Inner projections for two electrons on a sphere around a magnetic monopole, with truncated Coulomb repulsion

Two electrons on a sphere that is pierced evenly by four flux quanta have H = ½(π₁² + π₂²) + V, with V = 30/(1 + r) along the chord r, for unit radius. The π are kinetic momenta, every Landau level is kept, and there is no Zeeman term. E is the lowest level with total angular momentum 0, whose states are spatially symmetric.

Bounds are rounded outwards (lower ones down, upper ones up). Gaps come from the printed numbers.

Write the state as f(r) times the free state in the lowest Landau level. On f, H = 2 + K + V, and means ⟨…⟩ have the weight r⁹ on [0, 2]. Here Krᵏ = ¼k(k + 10) rᵏ − k(k + 8) rᵏ⁻², so Kr² = −20 + 6r² and Kr³ = −33r + (39/4)r³. Its levels are 0, 6, 14, 24, … ⟨Krᵏ⟩ = 0 and ⟨r⟩ = 20/11 give ⟨r²⟩ = 10/3, ⟨r³⟩ = 80/13, ⟨r⁴⟩ = 80/7, ⟨r⁵⟩ = 64/3, ⟨r⁶⟩ = 40 and ⟨r⁷⟩ = 1280/17.

Schwarz's inequality gives V ≥ |g⟩⟨g|/⟨g²/V⟩ for any g. Choosing g = (K − ε)f makes this weaker repulsion solvable: it lifts as many of K's levels above ε as the quadratic form G = ⟨fg⟩ + ⟨g²/V⟩ has negative directions. Try f = 1, with Kf = 0 and 1/V = (1 + r)/30:
⟨(1 + r)f²⟩ = ⟨1 + r⟩ = 1 + 20/11 = 31/11.
So G = (31/330)ε² − ε, negative from 0 to 10.645. K's next level is 6, so this proves only E − 2 ≥ 6.

At ε = 10.618, two levels must be lifted:
f = 1 − 0.23r² − 0.034r³
g = −6.018 + 1.122r + 1.06214r² + 0.029512r³
⟨fg⟩ ≈ −0.1543
⟨g²/V⟩ ≈ 0.06309;
f = 1 + 0.47r² − 0.017r³
g = −20.018 + 0.561r − 2.17046r² + 0.014756r³
⟨fg⟩ ≈ ⟨−20.018 + 0.561r − 11.57892r² + 0.618732r³ − 1.029653r⁴ + 0.04383314r⁵ − 0.000250852r⁶⟩ ≈ −64.62921
⟨g²/V⟩ ≈ ⟨13.35734 + 12.60867r + 2.158369r² + 2.806174r³ + 0.05671418r⁴ + 0.1554466r⁵ − 0.002127896r⁶ + 7.257985×10⁻⁶r⁷⟩ ≈ 64.62531.
G ≈ [[−0.09121, −0.000437], [−0.000437, −0.00390]] is negative definite, so E − 2 ≥ 10.618. Bazley's projection on 1, 2, 4 and 8 of K's eigenfunctions gives 6.000, 10.6186344, 10.61863751 and 10.618637937.

Building f from the first n of 1, r², r³, …, with Rayleigh–Ritz in the same, encloses E − 2. Gaps are relative to V's shift of this level, about 10.6.
n | lower | upper | gap | time
2 | 10.618634 | 10.618646 | 0.00011% | 8 ms
3 | 10.6186363 | 10.6186395 | 3.0×10⁻⁵% | 10 ms
4 | 10.61863784 | 10.61863799 | 1.4×10⁻⁶% | 10 ms
6 | 10.61863793963 | 10.61863794011 | 4.5×10⁻⁹% | 30 ms
So 12.61863793963 ≤ E ≤ 12.61863794011.